A spin glass with unequal bonds on the square lattice, repeating every 36 sites

The infinite square lattice consists of the integer points (x, y), with metric R² = x² + y². Spins σ = ±1 have H = −Σ J σσ′, with bonds on the pairs at R² = 1. The couplings have periods (6,0) and (0,6). Counting x from 0 along each row, the rows y = 0 to 5 of a cell are abcdef, ghijkl, mnopqr, stuvwx, yzABCD, FGKLMN. Two letters name a bond, which may cross into the next cell. Unless listed, J = 1.

Sample 1: J = −1 on ab, af, bh, cd, dj, dL, gl, kq, tz, xD, AK, FG, KL; J = −2 on de, gm, pv; J = 2 on aF, bc, ci, ij, op, qr, sx, sy, tu, zG, CD, CM, DN; J = −3 on kl, mn, ou, LM; J = 3 on ek, ms, nt, pq, yD, yF, AB.
Sample 2: J = −1 on mn, mr, ms, nt, op, pq, qr, rx, sx, tu, wx, wC, FG; J = −2 on yz; J = 2 on bh, cd, gh, gl, hi, ij, io, kq, no, ou, yF, BL, CD; J = −3 on de, dj, st, uv, vw, AB; J = 3 on af, aF, bc, ci, fl, zA, CM, GK.
Sample 3: J = −1 on ag, dL, ef, ek, fl, kl, lr, mn, mr, ms, no, nt, qw, rx, sx, tz, wC, AK, CM, DN, KL, LM; J = −2 on bh, pv, AB, CD; J = 2 on bG, ci, de, sy, BC, FN, GK; J = −3 on gl, ou, uv, MN; J = 3 on cK, dj, ij, jk, kq, vB, zA, zG, BL.
Sample 4: J = −1 on ab, bc, ek, fN, gl, qw, sy; J = −2 on zG; J = 2 on ag, cK, jp, kl, op, st, tz, AK; J = −3 on no; J = 3 on bG, cd, gh, hi, jk, ou, pv, rx, tu, vB, wC, yF, zA, DN, KL.

Bound each sample's ground-state energy per cell, E₀, over all configurations of the infinite lattice.

Per cell, E = −S + 2W, where S is the sum of the strengths |J|, and W is that sum over the broken (positive) terms. A loop with a negative product of J is frustrated: it must break a bond. If such loops are weighted so that those through each term add to at most its strength, their total weight is at most W. Those tried here repeat no letter, and loops must close in the infinite lattice.

Sample 1 has S = 110. Its shortest candidates have 4 terms (BCML, afNF, bcih, cdLK, deML, eflk, jkqp, mnts, nout, pqwv, stzy, sxDy, tuAz, wxDC, yzGF, zAKG), and the best weights give W ≥ 12. Breaking af, bh, dL, ef, jk, no, qw, st, xD, yz, zA, BC in every cell would pay for these, but gives aglfNF no break. Allowing up to 6, 8, 10 terms (56, 190, 694 candidates) gives 25/2, 27/2, 14.
The certificate puts weight 1 on afNF, bcih, cdLK, eflk, mnts, nout, pqwv, wxDC, BCML; 1/2 on tuAz, yzGF, zAKG, abGzyF, dekqpj, ijkqpo, jklrqp, abGztnmsyF, deklrqpoij, mntuAKGFys. So E₀ ≥ −110 + 2·14 = −82.
Setting σ = −1 only on a, b, c, e, g, h, i, j, k, n, t, u, v, A, B, L, and reversing all spins with each step of (0,6), breaks ab, bh, dL, ef, fN, io, jp, no, st, vw, xD, zA, BC, FG, so W = 14 and E₀ = −82. The shortest loops proved 86% of W.

Sample 2 has S = 114. Its shortest candidates have 4 terms (ABLK, abGF, cdji, deML, ghnm, glrm, ijpo, jkqp, klrq, qrxw, sxDy, tuAz), and the best weights give W ≥ 10. Breaking ab, cd, dL, gm, jp, qr, sx, tu, AK in every cell would pay for these, but gives aghbGF no break. Allowing up to 6, 8 terms (48, 192 candidates) gives 21/2, 11.
The certificate puts weight 2 on cdji; 1 on deML, ghnm, jkqp, klrq, sxDy, tuAz, ABLK, abcKGF, aghbGzyF. So E₀ ≥ −114 + 2·11 = −92.
Setting σ = −1 only on d, m, p, t, v, x, y, B, C, D, F, G, K, L, M, N, and reversing all spins with each step of (0,6), breaks cd, dL, gm, jp, qr, sy, tz, zG, AK, FG, so W = 11 and E₀ = −92. The shortest loops proved 91% of W.

Sample 3 has S = 109. Its shortest candidates have 4 terms (ABLK, aflg, bcih, dekj, ghnm, glrm, hion, mnts, nout, opvu, stzy, sxDy, tuAz, vwCB, yDNF, zAKG), and the best weights give W ≥ 10. Breaking af, ek, gm, hi, nt, op, tz, vw, yD, AK in every cell would pay for these, but gives aglfNF no break. Allowing up to 6 terms (50 candidates) gives 11.
The certificate puts weight 1 on aflg, bcih, dekj, glrm, nout, opvu, stzy, sxDy, vwCB, zAKG, ijpvuo. So E₀ ≥ −109 + 2·11 = −87.
Setting σ = −1 only on f, g, h, l, n, s, u, w, x, y, z, A, D, F, G, K, M, and reversing all spins with each step of (6,0) or (0,6), breaks ek, fl, gm, hi, pv, st, tu, vw, yD, AK, so W = 11 and E₀ = −87. The shortest loops proved 91% of W.

Sample 4 has S = 113. Its shortest candidates have 4 terms (abGF, abhg, afNF, aflg, bcKG, bcih, dekj, efNM, eflk, glrm, hion, nout, pqwv, qrxw, stzy, sxDy, yzGF, zAKG), and the best weights give W ≥ 10. Breaking bh, ek, fN, gl, hn, nt, qw, sy, FG, GK in every cell would pay for these, but gives ghionm no break. Allowing up to 6 terms (50 candidates) gives 11.
The certificate puts weight 1 on abhg, afNF, bcKG, eflk, glrm, hion, nout, pqwv, sxDy, yzGF, mnouts. So E₀ ≥ −113 + 2·11 = −91.
Setting σ = +1 only on b, G breaks bh, ek, fN, gl, no, qw, sy, FG, GK, so W = 11 and E₀ = −91. The shortest loops proved 91% of W.

All this took 1 s.